Temple and Schur bounds for Fe₃Ni as a triangle with a dangling site

Sites 1, 2, 4 are Fe³⁺ (s = 5/2); site 3 is Ni²⁺ (s = 1). H = Σ J Sᵢ·Sⱼ over 4 bonds (model values, cm⁻¹):
J = 40 on 1–2, 3–4
J = 20 on 2–3
J = 15 on 1–3
Bound E(S), the lowest energy of total spin S, and find the ground state's spin.

Bounds are rounded outwards (lower ones down, upper ones up), and the squared elements w and the terms of Schur's sum are rounded up. Errors and differences come from the printed numbers.

With S(…) summing spins, H is H₀ = 40 S₁·S₂ + 20 S(1,2,4)·S₃ plus V = −5 S₁·S₃ + 20 S₃·S₄. If S(1,2) and S(1,2,4) have spins a and b, H₀ has Kambe's levels ε = 20 a(a+1) − 10 b(b+1) + 10 S(S+1) − 370. Piece by piece,
  −5 S₁·S₃ ≥ −5×(5/2)×1 = −12.5
  20 S₃·S₄ ≥ −20×1×(5/2 + 1) = −70
So V ≥ −12.5 − 70 = −82.5.

By Weyl, a sector's nth level is at least its nth ε − 82.5; ρ is this bound for n = 2. Its first Kambe state has ⟨H⟩ = η ≥ E, where each bond of V adds J × projection factors × the dot product of the groups it joins. V's squared elements w to other states follow from 6j symbols, and only nonzero ones are listed. Temple gives E ≥ η − Σw/(ρ − η) if η < ρ. The Schur complement gives E ≥ L if L < ρ and Σ w/(ε − 82.5 − L) ≤ η − L.

S = 3/2, 12 multiplets: (a, b) = (0, 5/2) at ε = −420, (1, 5/2) at −380, (1, 3/2) at −330, (2, 5/2) at −300, …
  η = −420 + 0 + 20×(−7/2) = −490, and ρ = −462.5.
  To (1, 5/2) at −380: w = 5²×49/12 < 102.09
  To (1, 3/2) at −330: w = 5²×7/4 = 43.75
  Temple: E ≥ −490 − 145.84/27.5 ≥ −495.31.
  Schur: L = −493.8 works, as 102.09/31.3 + 43.75/81.3 ≤ 3.2617 + 0.5382 = 3.7999 ≤ 3.8.

S = 5/2, 15 multiplets: (a, b) = (1, 7/2) at ε = −400, (0, 5/2) at −370, (1, 5/2) at −330, (2, 7/2) at −320, …
  η = −400 − 5×(1/7)×(−9/2) + 20×(5/7)×(−9/2) = −6455/14, between −461.072 and −461.071, and ρ = −452.5.
  To (0, 5/2) at −370: w = 5²×25/9 < 69.45
  To (1, 5/2) at −330: w = (−5 − 2×20)²×25/147 < 344.4
  To (2, 7/2) at −320: w = 5²×72/49 < 36.74
  To (2, 5/2) at −250: w = 5²×80/441 < 4.536
  Temple: E ≥ −461.072 − 455.126/8.571 ≥ −514.18, worse than Weyl's −482.5.
  Schur: L = −471.22 works, as 69.45/18.72 + 344.4/58.72 + 36.74/68.72 + 4.536/138.72 ≤ 3.71 + 5.866 + 0.535 + 0.033 = 10.144 ≤ 10.148.

Diagonalization certifies −492.06628 ≤ E(3/2) ≤ −492.06627. Errors from that upper end, relative to η − E ≈ −490 + 492.06627 = 2.06627, with Schur and Ritz keeping the lowest Kambe states exactly:
  Weyl: ≥ −502.5 (505%)
  Temple: ≥ −495.31 (157%)
  1 state: ≥ −493.8 (84%), ≤ −490 (100%)
  2 states: ≥ −492.112 (2.2%), ≤ −492.001 (3.2%)
  3 states: ≥ −492.0745 (0.40%), ≤ −492.051 (0.74%)
  5 states: ≥ −492.06629 (<0.01%), ≤ −492.06624 (<0.01%)
Second-order perturbation theory, −490 − 102.09/40 − 43.75/90 ≈ −493.04, is too low by 47% of η − E.

For other spins Weyl gives E(1/2) ≥ −442.5 from (1, 3/2), E(7/2) ≥ −422.5 from (2, 9/2), E(9/2) ≥ −332.5 from (2, 9/2), and no less for the rest. So S = 3/2 is lowest, by between −471.22 + 492.06627 = 20.84627 and −461.071 + 492.06628 = 30.99528 cm⁻¹.